A sum of squares for the extended Hubbard model on a pentagon

The operator cᵢσ removes an electron of spin σ, with nᵢσ = c†ᵢσcᵢσ and nᵢ = nᵢ↑ + nᵢ↓. Summing over both spins, over all sites and over the bonds 1–2, 1–5, 2–3, 3–4, 4–5, H = −Σ t(c†ᵢσcⱼσ + h.c.) + Σ U nᵢ↑nᵢ↓ + Σ V nᵢnⱼ. There are N particles. Enclose the lowest eigenvalue E₀ for
  (a) t = 1; U = 3; V = 2; N = 2
  (b) t = 3; U = 1; V = 2; N = 2

(a) The aim is to write the energy as a constant plus squares A†A, whose means cannot be negative. H is unchanged by complex conjugation, ↑ ↔ ↓ and the site permutations (1 2 3 4 5) and (1 2)(3 5). Average the ground state over the group that these generate, and write ≃ between operators that then have equal means. Then H ≃ −20c†₁↑c₂↑ + 15n₁↑n₁↓ + 20n₁↑n₂↑ + 20n₁↑n₂↓. Take
  A₁ = 3 − 2n₁↑ − 2n₁↓ − 3n₂↑ − 3n₂↓ − 2n₃↑ − 2n₃↓ − n₄↓ − n₅↓ (a G condition, as squares of one-body operators are called)
    A₁² = 9 − 8n₁↑ − 8n₁↓ − 9n₂↑ − 9n₂↓ − 8n₃↑ − 8n₃↓ − 5n₄↓ − 5n₅↓ + 8n₁↑n₁↓ + 12n₁↑n₂↑ + 12n₁↑n₂↓ + 8n₁↑n₃↑ + 8n₁↑n₃↓ + 4n₁↑n₄↓ + 4n₁↑n₅↓ + 12n₁↓n₂↑ + 12n₁↓n₂↓ + 8n₁↓n₃↑ + 8n₁↓n₃↓ + 4n₁↓n₄↓ + 4n₁↓n₅↓ + 18n₂↑n₂↓ + 12n₂↑n₃↑ + 12n₂↑n₃↓ + 6n₂↑n₄↓ + 6n₂↑n₅↓ + 12n₂↓n₃↑ + 12n₂↓n₃↓ + 6n₂↓n₄↓ + 6n₂↓n₅↓ + 8n₃↑n₃↓ + 4n₃↑n₄↓ + 4n₃↑n₅↓ + 4n₃↓n₄↓ + 4n₃↓n₅↓ + 2n₄↓n₅↓ ≃ 9 − 60n₁↑ + 34n₁↑n₁↓ + 58n₁↑n₂↑ + 56n₁↑n₂↓ + 36n₁↑n₃↑ + 36n₁↑n₃↓
  A₂ = 1 + 9n₂↑ − 3n₅↑ − 3n₅↓ − 10c†₂↑c₁↑ − 3n₁↑n₁↓ + 3n₂↑n₃↑ + 3n₂↑n₃↓
    A₂†A₂ = 1 + 100n₁↑ + 99n₂↑ + 3n₅↑ + 3n₅↓ + 3n₁↑n₁↓ − 100n₁↑n₂↑ + 69n₂↑n₃↑ + 69n₂↑n₃↓ − 54n₂↑n₅↑ − 54n₂↑n₅↓ + 18n₅↑n₅↓ − 54n₁↑n₁↓n₂↑ + 18n₁↑n₁↓n₅↑ + 18n₁↑n₁↓n₅↓ + 18n₂↑n₃↑n₃↓ − 18n₂↑n₃↑n₅↑ − 18n₂↑n₃↑n₅↓ − 18n₂↑n₃↓n₅↑ − 18n₂↑n₃↓n₅↓ − 18n₁↑n₁↓n₂↑n₃↑ − 18n₁↑n₁↓n₂↑n₃↓ − (100c†₁↑c₂↑ + 30n₃↑c†₁↑c₂↑ + 30n₃↓c†₁↑c₂↑ − 30n₅↑c†₁↑c₂↑ − 30n₅↓c†₁↑c₂↑ + h.c.) ≃ 1 + 205n₁↑ − 200c†₁↑c₂↑ + 21n₁↑n₁↓ − 31n₁↑n₂↑ + 69n₁↑n₂↓ − 54n₁↑n₃↑ − 54n₁↑n₃↓ − 18n₁↑n₂↑n₄↑ − 18n₁↑n₂↑n₄↓ − 36n₁↑n₂↓n₄↑ − 18n₁↑n₁↓n₂↑n₃↑ − 18n₁↑n₁↓n₂↑n₃↓
  (Σn − 2) ≃ −2 + 10n₁↑, whose mean is 0
Let W = 3A₁² + 2A₂†A₂ − 23(Σn − 2), and compare it with the energy term by term:
operator | coefficient in W | in 20H
c†₁↑c₂↑ | 2·(−200) = −400 | −400
n₁↑n₁↓ | 3·34 + 2·21 = 144 | 300
n₁↑n₂↑ | 3·58 + 2·(−31) = 112 | 400
n₁↑n₂↓ | 3·56 + 2·69 = 306 | 400
n₁↑ | 3·(−60) + 2·205 − 23·10 = 0 | 0
n₁↑n₃↑ | 3·36 + 2·(−54) = 0 | 0
n₁↑n₃↓ | 3·36 + 2·(−54) = 0 | 0
n₁↑n₂↑n₄↑ | 2·(−18) = −36 | 0
n₁↑n₂↓n₄↑ | 2·(−36) = −72 | 0
n₁↑n₂↑n₄↓ | 2·(−18) = −36 | 0
n₁↑n₁↓n₂↑n₃↑ | 2·(−18) = −36 | 0
n₁↑n₁↓n₂↑n₃↓ | 2·(−18) = −36 | 0
1 | 3·9 + 2 − 23·(−2) = 75 | 0
So 20H ≃ W − 75 + 156n₁↑n₁↓ + 288n₁↑n₂↑ + 94n₁↑n₂↓ + 36n₁↑n₂↑n₄↑ + 36n₁↑n₂↑n₄↓ + 72n₁↑n₂↓n₄↑ + 36n₁↑n₁↓n₂↑n₃↑ + 36n₁↑n₁↓n₂↑n₃↓. As ⟨W⟩ ≥ 0 and products of n's have means in [0, 1] and the other terms in [−½, ½], E₀ ≥ −15/4 = −3.75.

For an upper bound, fill the orbital (1, 1, 1, 1, 1) with both spins. Then γᵢⱼ = ⟨c†ᵢcⱼ⟩ for one spin is the sum of vᵢvⱼ/|v|² over the orbitals v, so γ₁₁ = γ₂₂ = γ₃₃ = γ₄₄ = γ₅₅ = γ₁₂ = γ₁₅ = γ₂₃ = γ₃₄ = γ₄₅ = 1/5. By Wick's theorem, ⟨nᵢnⱼ⟩ = γᵢᵢγⱼⱼ − γᵢⱼ², without the last term for opposite spins, so ⟨n₁↑n₁↓⟩ = ⟨n₂↑n₂↓⟩ = ⟨n₃↑n₃↓⟩ = ⟨n₄↑n₄↓⟩ = ⟨n₅↑n₅↓⟩ = ⟨n₁↑n₂↓⟩ = ⟨n₁↓n₂↑⟩ = ⟨n₁↑n₅↓⟩ = ⟨n₁↓n₅↑⟩ = ⟨n₂↑n₃↓⟩ = ⟨n₂↓n₃↑⟩ = ⟨n₃↑n₄↓⟩ = ⟨n₃↓n₄↑⟩ = ⟨n₄↑n₅↓⟩ = ⟨n₄↓n₅↑⟩ = 1/25, ⟨n₁↑n₂↑⟩ = ⟨n₁↓n₂↓⟩ = ⟨n₁↑n₅↑⟩ = ⟨n₁↓n₅↓⟩ = ⟨n₂↑n₃↑⟩ = ⟨n₂↓n₃↓⟩ = ⟨n₃↑n₄↑⟩ = ⟨n₃↓n₄↓⟩ = ⟨n₄↑n₅↑⟩ = ⟨n₄↓n₅↓⟩ = 0. This gives −20·(1/5) = −4 from the hopping and 35·(1/25) = 7/5 from the interaction. So ⟨H⟩ = −13/5 = −2.6.

Hence −3.75 ≤ E₀ ≤ −2.6, a gap of 29% of the energy that the trial state gains by hopping (4). Numerically (uncertified) E₀ ≈ −3.0671, so the lower bound has 59% of the slack. Of the unrounded lower bound's slack in the ground state, in shares rounded to add up, the squares in turn hold 26%, 49%, and the leftover terms 25%.

(b) Average as before. Then H ≃ −60c†₁↑c₂↑ + 5n₁↑n₁↓ + 20n₁↑n₂↑ + 20n₁↑n₂↓. Take
  A₁ = n₁↓n₂↓
    A₁² = n₁↓n₂↓ ≃ n₁↑n₂↑
  A₂ = n₄↓ − c†₄↓c₅↓ (a G condition)
    A₂†A₂ = n₄↓ + n₅↓ − n₄↓n₅↓ − (c†₄↓c₅↓ + h.c.) ≃ 2n₁↑ − 2c†₁↑c₂↑ − n₁↑n₂↑
  (Σn − 2) ≃ −2 + 10n₁↑, whose mean is 0
Let W = 50A₁² + 30A₂†A₂ − 6(Σn − 2):
operator | in W | in H
c†₁↑c₂↑ | 30·(−2) = −60 | −60
n₁↑n₁↓ | 0 | 5
n₁↑n₂↑ | 50 + 30·(−1) = 20 | 20
n₁↑n₂↓ | 0 | 20
n₁↑ | 30·2 − 6·10 = 0 | 0
1 | −6·(−2) = 12 | 0
So H ≃ W − 12 + 5n₁↑n₁↓ + 20n₁↑n₂↓. Thus E₀ ≥ −12.

For an upper bound, fill the orbital (1, 1, 1, 1, 1) with both spins. Then γ₁₁ = γ₂₂ = γ₃₃ = γ₄₄ = γ₅₅ = γ₁₂ = γ₁₅ = γ₂₃ = γ₃₄ = γ₄₅ = 1/5. By Wick's theorem, ⟨n₁↑n₁↓⟩ = ⟨n₂↑n₂↓⟩ = ⟨n₃↑n₃↓⟩ = ⟨n₄↑n₄↓⟩ = ⟨n₅↑n₅↓⟩ = ⟨n₁↑n₂↓⟩ = ⟨n₁↓n₂↑⟩ = ⟨n₁↑n₅↓⟩ = ⟨n₁↓n₅↑⟩ = ⟨n₂↑n₃↓⟩ = ⟨n₂↓n₃↑⟩ = ⟨n₃↑n₄↓⟩ = ⟨n₃↓n₄↑⟩ = ⟨n₄↑n₅↓⟩ = ⟨n₄↓n₅↑⟩ = 1/25, ⟨n₁↑n₂↑⟩ = ⟨n₁↓n₂↓⟩ = ⟨n₁↑n₅↑⟩ = ⟨n₁↓n₅↓⟩ = ⟨n₂↑n₃↑⟩ = ⟨n₂↓n₃↓⟩ = ⟨n₃↑n₄↑⟩ = ⟨n₃↓n₄↓⟩ = ⟨n₄↑n₅↑⟩ = ⟨n₄↓n₅↓⟩ = 0. This gives −60·(1/5) = −12 from the hopping and 25·(1/25) = 1 from the interaction. So ⟨H⟩ = −11.

Hence −12 ≤ E₀ ≤ −11, a gap of 8.3% of the energy that the trial state gains by hopping (12). Numerically E₀ ≈ −11.0685, so the lower bound has 93% of the slack. The squares hold 0%, 8%, and the leftover terms 92%.